The hyperfine ground state of a manganese ion with 9 nuclei

A spin 5/2, S₁, has H = Σ A S₁·I (model values, MHz) with 1 × ⁵⁵Mn (I = 5/2, A = 20), 6 × ¹H (I = 1/2, A = 6) and 2 × ³⁵Cl (I = 3/2, A = 2). Bound the lowest energy E₀.

Bounds are rounded outwards (lower ones down, upper ones up), term by term in the sums for δ. Errors come from the printed bounds.

E₀ is at least the sum of the minima of H's parts, and for spins a ≤ b a dot product lies between −a(b+1) and ab. Nucleus by nucleus, E₀ ≥ −20×(5/2)×(5/2 + 1) − 6×6×(1/2)×(5/2 + 1) − 2×2×(3/2)×(5/2 + 1) = −259.

Call the groups' total spins S₂ to S₄. A star of bonds has no sign problem, so by Perron–Frobenius the ground state has each at its largest size, K = 5/2 for S₂, 6×1/2 = 3 for S₃ and 2×3/2 = 3 for S₄. Lieb–Mattis gives its total spin, S = |5/2 + 3 + 3 − 5/2| = 6. The collinear state gives E₀ ≤ −(5/2)×(20×5/2 + 6×3 + 2×3) = −185, and group by group E₀ ≥ −20×(5/2)×(5/2 + 1) − 6×(5/2)×(3 + 1) − 2×(5/2)×(3 + 1) = −255.

Slice the couplings into nested layers, each with one coupling to a sum of spins S(…):
  14 S₁·S₂ ≥ −14×(5/2)×(5/2 + 1) = −122.5
  4 S₁·S(2,3) ≥ −4×(5/2)×(11/2 + 1) = −65
  2 S₁·S(2,3,4) ≥ −2×(5/2)×(17/2 + 1) = −47.5
So E₀ ≥ −235.

Split S₁ into 5 spins 1/2, and minimize each alone. For spin 1/2 and A > 0 the ground state has every group up and the central spin down, mixed with single flip-flops. Its energy is −ΣAK/2 − δ, where the secular equation reads δ = Σ A²K/(2ΣAK + 2δ − A). Here 2ΣAK = 148 and A²K = 20²×5/2 = 1000, 6²×3 = 108, 2²×3 = 12. The right side falls with δ, so upper and lower bounds alternate, starting from half the largest A:
  δ ≤ 10 gives δ ≥ 1000/148 + 108/162 + 12/166 ≥ 6.756 + 0.666 + 0.072 = 7.494
  δ ≥ 7.494 gives δ ≤ 1000/142.988 + 108/156.988 + 12/160.988 ≤ 6.994 + 0.688 + 0.075 = 7.757
  δ ≤ 7.757 gives δ ≥ 1000/143.514 + 108/157.514 + 12/161.514 ≥ 6.9679 + 0.6856 + 0.0742 = 7.7277
  δ ≥ 7.7277 gives δ ≤ 1000/143.4554 + 108/157.4554 + 12/161.4554 ≤ 6.9709 + 0.686 + 0.0744 = 7.7313
So E₀ ≥ −5×(148/4 + 7.7313) = −223.6565.

From above, couple spins of sizes a and b to c (a ⊗ b → c), step by step. In a coupled state Sᵢ acts as gᵢS(X) (projection theorem), with g = 1 at first. Joining X to Y adds the energy G times the product S(X)·S(Y), where G = Σ A gᵢgⱼ over the bonds between them:
  Align S(2,3) to 11/2: g = 5/11 for spin 5/2 and 6/11 for spin 3.
  S₁ with S(2,3), 5/2 ⊗ 11/2 → 3: product (12 − 8.75 − 35.75)/2 = −16.25, G = 20×(5/11) + 6×(6/11) = 136/11, energy −2210/11; g scales by (8.75 − 16.25)/12 = −5/8 and 13/8.
  S(1,2,3) with S₄, 3 ⊗ 3 → 6: product (42 − 12 − 12)/2 = 9, G = 2×(−5/8) = −1.25, energy −11.25.
So E₀ ≤ −2210/11 − 11.25 = −9335/44, with S = 6.

Diagonalizing 56 states certifies −219.34 ≤ E₀ ≤ −219.33 MHz. Measured from the upper end, and relative to the 34.33 that it gains below the collinear state, the errors are 116% for nuclei, 104% for groups, 46% for layers, 13% for δ and 21% for the coupled state. At total Sᶻ = 6, ⟨Sᶻ⟩ ≈ −1.907 for S₁, 2.029 for S₂, 2.892 for S₃ and 2.986 for S₄.